20 + 2 unequal charges on the sphere S² with the Gaussian core exp(−3r²)

22 classical particles lie on the unit sphere in ℝ³: 20 of kind A with charge q = 1 and 2 of kind B with charge q = 2. A pair at chord distance r has the energy qq′ times exp(−3r²). Enclose the lowest total energy E₀.

Bounds are rounded outwards (lower ones down, upper ones up). Unless stated otherwise, gaps come from the printed bounds, and shares of the gap are rounded so that they add up.

With t = x·y = 1 − r²/2, two unit charges have f(t) = exp(6t − 6). The zonal polynomials of S² are P₁ = t, P₂ = (3t² − 1)/2, P₃ = (5t³ − 3t)/2, P₄ = (35t⁴ − 30t² + 3)/8, … By the addition theorem, Σ_ij z_i z_j P_k(t_ij) ≥ 0 for any weights z.

First take z = q. Then any h = Σ c_k P_k ≤ f with c₁, c₂, … ≥ 0 gives E₀ ≥ [576c₀ − 28h(1)]/2, as Σq = 24 and Σq² = 28. That is the Delsarte–Yudin problem for M = 144/7 ≈ 20.571 equal particles. If their low multipoles vanished, a particle's partners would have Σ t^j = M⟨t^j⟩ − 1, with the uniform average ⟨t^j⟩, that is −1, 5.8571, −1, 3.1143, −1, 1.9388, … The best h of degree m touches f at the nodes t of their Gauss or Radau rule, with weights w, and proves 14 Σ w f. The table skips some m, and uses the unrounded t and w.
m | t (w) | f(t) | lower bound
1 | −0.051 (19.57) | 0.001824 | 0.4
2 | −1 (4.85), 0.262 (14.72) | 6.144×10⁻⁶, 0.01191 | 2.45
3 | −0.605 (9.62), 0.484 (9.95) | 6.569×10⁻⁵, 0.04534 | 6.32
4 | −1 (2.1), −0.345 (9.76), 0.580 (7.71) | 6.144×10⁻⁶, 0.0003132, 0.08050 | 8.72
5 | −0.799 (5.1), −0.101 (8.35), 0.641 (6.12) | 2.051×10⁻⁵, 0.001350, 0.1161 | 10.100
7 | −0.957 (1.55), −0.610 (5.46), 0.028 (7.11), 0.664 (5.44) | 7.943×10⁻⁶, 6.391×10⁻⁵, 0.002926, 0.1334 | 10.463

A single h touches f at the same t for all pairs, whatever their charges. Instead give pairs of the kinds a and b their own h_ab = c_ab + Σ G_k[a, b] P_k ≤ f. If the matrices G_k are positive semidefinite, each multipole term T_k = ½ Σ_ij q_i q_j G_k[a_i, a_j] P_k(t_ij) is nonnegative, and E is a constant plus Σ_pairs qq′(f − h_ab) + Σ T_k. A certificate of degree 4, checked in interval arithmetic, is
h_AA = 0.05637 + 0.1516 P₁ + 0.1631 P₂ + 0.1184 P₃ + 0.0505 P₄
h_AB = 0.0508 + 0.1284 P₁ + 0.134 P₂ + 0.0894 P₃ + 0.033 P₄
h_BB = 0.04418 + 0.1088 P₁ + 0.1101 P₂ + 0.0676 P₃ + 0.0216 P₄
The G_k pass an exact positivity test, with determinants 7.5×10⁻⁶, 1.3×10⁻⁶, 1.1×10⁻⁵, 1.8×10⁻⁶. The constant is qq′c_ab for each pair, less ½q² Σ_k G_k[a, a] for each particle:
E₀ ≥ 190 × 0.05637 + 80 × 0.0508 + 4 × 0.04418 − 10 × 0.4836 − 4 × 0.3081 = 8.88262.

Semidefinite programs give the best certificates. The middle columns are the dual optimum's nearest shell with at least 0.05 partners, as t (partners), and are uncertified.
degree | A around A | A around B | B around B | lower bound | seconds
1 | −0.04 (19) | −0.073 (20) | −0.106 (1) | 0.5 | 0.07
2 | 0.277 (14.34) | 0.23 (14.68) | 0.183 (1) | 2.48 | 0.07
4 | 0.605 (7.52) | 0.521 (7.34) | 0.448 (1) | 8.89 | 0.1
6 | 0.703 (5.07) | 0.557 (6.16) | 0.481 (1) | 10.717 | 0.2
8 | 0.707 (4.87) | 0.587 (5.35) | 0.523 (1) | 10.8225 | 0.3
13 | 0.71 (4.79) | 0.583 (5.39) | 0.529 (1) | 10.8295 | 0.4
22 | 0.71 (4.78) | 0.583 (5.39) | 0.529 (1) | 10.8296 | 0.8

The best of 800 numerical descents (point group Cs) has its nearest pairs in these ranges (up to four in a row).
pairs | t (partners) | energy of all such pairs
A around A | 0.77 to 0.58 (4.7), 0.52 (0.2), 0.46 (0.2), 0.39 to −0.06 (5.9) | 8.7488
A around B | 0.62 to 0.58 (5), 0.09 (1), 0.01 to −0.04 (4), −0.1 to −0.13 (2) | 1.9408
B around B | 0.5 (1) | 0.2036
So 10.8296 ≤ E₀ ≤ 10.8932. Relative to the upper bound, the gap is 3.9% with a single h of degree 7, and with matrices 95% at degree 1, 77% at 2, 18% at 4, 1.6% at 6, 0.65% at 8, 0.58% at 13 and 0.58% at 22.

From unrounded values, the last gap comes from T₈ (24%), f − h on AA pairs (22%), T₇ (16%), T₆ (7%) and other terms, each no larger (31% in all). In the degree-22 certificate, the top eigenvectors of G₁, G₂, …, times the charges, weight a B 1.67, 1.6, 1.47, 1.25, 0.86, 0.22, −0.95, −4.48 times as much as an A, against the charge ratio 2.